H₇⁶⁺ as a centred octahedron: a two-sided bound from Temple's inequality, with the next level bounded by Sturmians

An electron moves around these fixed nuclei, with positions (x, y, z) in bohr:
  1: charge 1 at (0, 0, 0)
  2: charge 1 at (0.6, 0, 0)
  3: charge 1 at (0, 0.6, 0)
  4: charge 1 at (−0.6, 0, 0)
  5: charge 1 at (0, −0.6, 0)
  6: charge 1 at (0, 0, 0.6)
  7: charge 1 at (0, 0, −0.6)
E is the ground-state energy. In atomic units, without the constant repulsion between the nuclei, H = −∇²/2 + V, where V is the sum over the nuclei of −(charge)/(distance from the nucleus). Write Δ for ∇².
A variational calculation with many Gaussians gives E ≈ −8.469 (computed). It guides the search, but the proof does not rely on it. The task is to bound E from both sides, without a basis set. Proved bounds are rounded outwards at each step, and the window comes from the printed bounds.

Let E₁ be the next level among states that are even in x, y and z, as the lowest one is. On these states (H − E)(H − E₁) ≥ 0, as no level lies between. For a trial state with mean ⟨H⟩ < E₁ and variance σ² = ⟨H²⟩ − ⟨H⟩², that gives
  ⟨H⟩ − σ²/(E₁ − ⟨H⟩) ≤ E ≤ ⟨H⟩ (Temple's inequality).
E₁ may be replaced by a proved lower bound that is still above ⟨H⟩, but not by a variational estimate, which is too high. So first bound E₁ from below.

Let T = (k² − ∇²)/2. By the Birman–Schwinger principle, H has as many levels below −k²/2 as −kT⁻¹V has eigenvalues above k. For one nucleus of charge Z, that operator's eigenvalues are Z/n, and its eigenfunctions are the Sturmians of shell n, which are hydrogen-like orbitals that all have the exponent k. Keep the shells n ≤ N on each nucleus, and raise its other eigenvalues to Z/(N + 1). In the inner product ⟨f|T|g⟩, that gives
  −kT⁻¹V ≤ C + F,
where the number C is the sum of Z/(N + 1) over the nuclei, and F is the sum of Z(1/n − 1/(N + 1)) times the projection on each shell that is kept. F has finite rank, so its eigenvalues are those of a small matrix of the Sturmians' overlaps. These are polynomials times exponentials, such as (1 + kR) exp(−kR) for two 1s Sturmians a distance R apart. If C plus F's second largest eigenvalue on these states is at most k, then E₁ ≥ −k²/2. Each step tries one more shell on each group of nuclei, up to N = 3, and keeps the best if it gains enough. Here are the smallest such k, rounded up, as shells are added, where N is listed for the groups of nuclei {1} and {2, 3, 4, 5, 6, 7}:
  N | size of the matrix | C | k | F's two largest eigenvalues | −k²/2, rounded down
  1, 1 | 4 | 3.500 | 3.87 | 1.110, 0.367 | −7.5
  2, 1 | 5 | 3.333 | 3.71 | 1.317, 0.372 | −6.9
  1, 2 | 10 | 2.500 | 2.98 | 2.292, 0.475 | −4.5 (kept)
  2, 2 | 11 | 2.333 | 2.81 | 2.568, 0.473 | −4.0
  1, 3 | 22 | 2.000 | 2.74 | 2.935, 0.733 | −3.8 (kept)
One more step, not shown, raises the bound by less than 5% of its distance from the computed E, so it is not kept. At k = 2.74, the condition was verified in interval arithmetic, which proves E₁ ≥ −3.8.

Terms that are alike share a coefficient, and are written as sums:
  Σ is over all the nuclei
  Σ_A is over nucleus 1
  Σ_K is over the pairs (1, 2), (1, 3), (1, 4), (1, 5), (1, 6) and (1, 7), 0.60 apart
  Σ_L is over the pairs (2, 3), (2, 5), (2, 6), (2, 7), (3, 4), (3, 6), (3, 7), (4, 5), (4, 6), (4, 7), (5, 6) and (5, 7), 0.85 apart
  Σ_U is over the triples (2, 3, 6), (2, 3, 7), (2, 5, 6), (2, 5, 7), (3, 4, 6), (3, 4, 7), (4, 5, 6) and (4, 5, 7)
Inside a sum, a, b and d are the electron's distances from the first, second and third nucleus. So |∇a| = 1 and Δa = 2/a, and c = ∇a·∇b is the cosine of the angle between the directions to the two nuclei. Also r² = x² + y² + z².

Now take ψ = P, with P a combination of Slater-like functions, so that Hψ = VP − ΔP/2. The variance is the mean square of Hψ/ψ − ⟨H⟩, the deviation of the local energy. The tables of regions show where that is large, but do not steer the search. Each round scans a fixed list of functions, with exponents and constants sized from the variational calculation, skipping any that are nearly combinations of those in use. Of the candidates that do not raise ⟨H⟩ too far, it keeps the one that gives the least σ². The others shown are sampled afterwards, favouring a low σ² or ⟨H⟩ but leaving out near-ties with the one kept. These rounds are only computed, and the last state is then treated rigorously.

Using the computed E, draw an exponent at random near 0.9√(−2E), and round it. Start with equal orbitals on all the nuclei, P = Σ(exp(−3.8a)).
Then ⟨H⟩ ≈ −8.0 and σ² ≈ 30. Temple's correction is about 30/4.2 ≈ 7.1.

Round 1. The variance comes from these regions:
  region | probability | share of σ² | mean deviation there
  within 0.2 of nucleus 1 | 4% | 7% | 2
  within 0.2 of nucleus 2, 3, 4, 5, 6 or 7 | 12% | 81% | 9
  in between | 83% | 12% | −1.3
  over 1 from every nucleus | 1% | under 0.5% | −0.7
Some of the candidates have these Laplacians:
  f = Σ_K(exp(−5a − 5b)), Δf = Σ_K((−10/a − 10/b + 50 + 50c) exp(−5a − 5b)).
  f = Σ_L(exp(−1.9a − 1.9b)/(a + b)), Δf = Σ_L((−3.8/(a(a + b)) − 3.8/(b(a + b)) + 7.22(1 + c)/(a + b) − 2/(a(a + b)²) − 2/(b(a + b)²) + 7.6(1 + c)/(a + b)² + 4(1 + c)/(a + b)³) exp(−1.9a − 1.9b)).
  f = exp(−3.8√(0.3 + r²)), Δf = (14.44r²/(0.3 + r²) + 3.8r²/((0.3 + r²)√(0.3 + r²)) − 11.4/√(0.3 + r²)) exp(−3.8√(0.3 + r²)).
  f = Σ_K((a − b)² exp(−1.9a − 1.9b)), Δf = Σ_K((4(a − b)/a − 3.8(a − b)²/a − 4(a − b)/b − 3.8(a − b)²/b + 4(1 − c) + 7.22(1 + c)(a − b)²) exp(−1.9a − 1.9b)).
  f = exp(−3.8√(1 + r²)), Δf = (14.44r²/(1 + r²) + 3.8r²/((1 + r²)√(1 + r²)) − 11.4/√(1 + r²)) exp(−3.8√(1 + r²)).
With the coefficients that minimize σ² for each of the 83 candidates, the results include:
  function | its coefficient | ⟨H⟩ | σ²
  Σ_K(exp(−5a − 5b)) | −2.3 | −7.879 | 25.5
  Σ_L(exp(−1.9a − 1.9b)/(a + b)) | 3.3 | −8.103 | 21.5
  exp(−3.8√(0.3 + r²)) | 36 | −8.451 | 0.583
  Σ_K((a − b)² exp(−1.9a − 1.9b)) | −1.0 | −8.002 | 23.8
  exp(−3.8√(1 + r²)) | 160 | −8.387 | 0.717
Keep exp(−3.8√(0.3 + r²)). Rounded, P = Σ(exp(−3.8a)) + 36 exp(−3.8√(0.3 + r²)).
Then ⟨H⟩ ≈ −8.45 and σ² ≈ 0.58. Temple's correction is about 0.58/4.7 ≈ 0.12.

Round 2. The variance comes from these regions:
  region | probability | share of σ² | mean deviation there
  within 0.2 of nucleus 1 | 6% | 32% | 0.4
  within 0.2 of nucleus 2, 3, 4, 5, 6 or 7 | 7% | 24% | −0.1
  in between | 86% | 44% | within ±0.05
  over 1 from every nucleus | 1% | under 0.5% | −0.10
Some of the candidates have these Laplacians:
  f = Σ_K(exp(−3.8a)/(0.5 + b)), Δf = Σ_K((−7.6/(a(0.5 + b)) + 14.44/(0.5 + b) − 2/(b(0.5 + b)²) + 7.6c/(0.5 + b)² + 2/(0.5 + b)³) exp(−3.8a)).
  f = Σ_A(exp(−6a)), Δf = Σ_A((36 − 12/a) exp(−6a)).
  f = Σ_L((a² − b²) exp(−6a) + (b² − a²) exp(−6b)), Δf = Σ_L((−36a + 12b²/a + 36a² − 36b² + 24bc) exp(−6a) + (12a²/b − 36b − 36a² + 24ac + 36b²) exp(−6b)).
  f = Σ_K((b² − a²) exp(−6b)), Δf = Σ_K((12a²/b − 36b − 36a² + 24ac + 36b²) exp(−6b)).
  f = exp(−6√(0.3 + r²)), Δf = (36r²/(0.3 + r²) + 6r²/((0.3 + r²)√(0.3 + r²)) − 18/√(0.3 + r²)) exp(−6√(0.3 + r²)).
With the coefficients that minimize σ² for each of the 82 candidates, the results include:
  function | its coefficient | ⟨H⟩ | σ²
  Σ_K(exp(−3.8a)/(0.5 + b)) | 0.074 | −8.443 | 0.525
  Σ_U((a + b + d) exp(−1.3a − 1.3b − 1.3d)) | 0.72 | −8.463 | 0.346
  Σ_A(exp(−6a)) | 0.40 | −8.443 | 0.471
  Σ_L(exp(−3.8b)/(0.5 + a) + exp(−3.8a)/(0.5 + b)) | −0.090 | −8.448 | 0.515
  Σ_L((a² − b²) exp(−6a) + (b² − a²) exp(−6b)) | 0.13 | −8.458 | 0.157
  Σ_K((b² − a²) exp(−6b)) | 0.86 | −8.454 | 0.220
  exp(−6√(0.3 + r²)) | −46 | −8.467 | 0.300
Keep Σ_L((a² − b²) exp(−6a) + (b² − a²) exp(−6b)). Rounded, P = Σ(exp(−3.8a)) + 16 exp(−3.8√(0.3 + r²)) + 0.13 Σ_L((a² − b²) exp(−6a) + (b² − a²) exp(−6b)).
Then ⟨H⟩ ≈ −8.459 and σ² ≈ 0.16. Temple's correction is about 0.16/4.7 ≈ 0.034.

Round 3. The variance comes from these regions:
  region | probability | share of σ² | mean deviation there
  within 0.2 of nucleus 1 | 6% | 33% | 0.9
  within 0.2 of nucleus 2, 3, 4, 5, 6 or 7 | 7% | 4% | 0.07
  in between | 86% | 63% | −0.07
  over 1 from every nucleus | 1% | under 0.5% | −0.02
Some of the candidates have these Laplacians:
  f = Σ_A(exp(−10a)), Δf = Σ_A((100 − 20/a) exp(−10a)).
  f = Σ_A(a² exp(−10a)), Δf = Σ_A((6 − 60a + 100a²) exp(−10a)).
  f = Σ_A(a² exp(−3.8a)), Δf = Σ_A((6 − 22.8a + 14.44a²) exp(−3.8a)).
With the coefficients that minimize σ² for each of the 81 candidates, the results include:
  function | its coefficient | ⟨H⟩ | σ²
  Σ_A(exp(−10a)) | −0.066 | −8.4605 | 0.146
  Σ_A(a² exp(−10a)) | −12 | −8.4597 | 0.136
  exp(−6√(0.3 + r²)) | −20 | −8.4688 | 0.0120
  Σ_A(a² exp(−3.8a)) | 2.7 | −8.4655 | 0.0475
Keep exp(−6√(0.3 + r²)). Rounded, P = Σ(exp(−3.8a)) + 23 exp(−3.8√(0.3 + r²)) + 0.118 Σ_L((a² − b²) exp(−6a) + (b² − a²) exp(−6b)) − 20 exp(−6√(0.3 + r²)).
Then ⟨H⟩ ≈ −8.4688 and σ² ≈ 0.012. Temple's correction is about 0.012/4.7 ≈ 0.0026.
One more round finds a smaller σ², but it is below the search's preset floor on σ², so that state is not kept, and the search stops.

For the last state kept, integration with interval arithmetic on boxes, with separate bounds at the nuclei and far away, gives −8.46906 ≤ ⟨H⟩ ≤ −8.46862 and σ² ≤ 0.0123. Temple's correction is at most 0.0123/4.66 ≤ 0.00264, which proves −8.47170 ≤ E ≤ −8.46862, a window of 0.0031.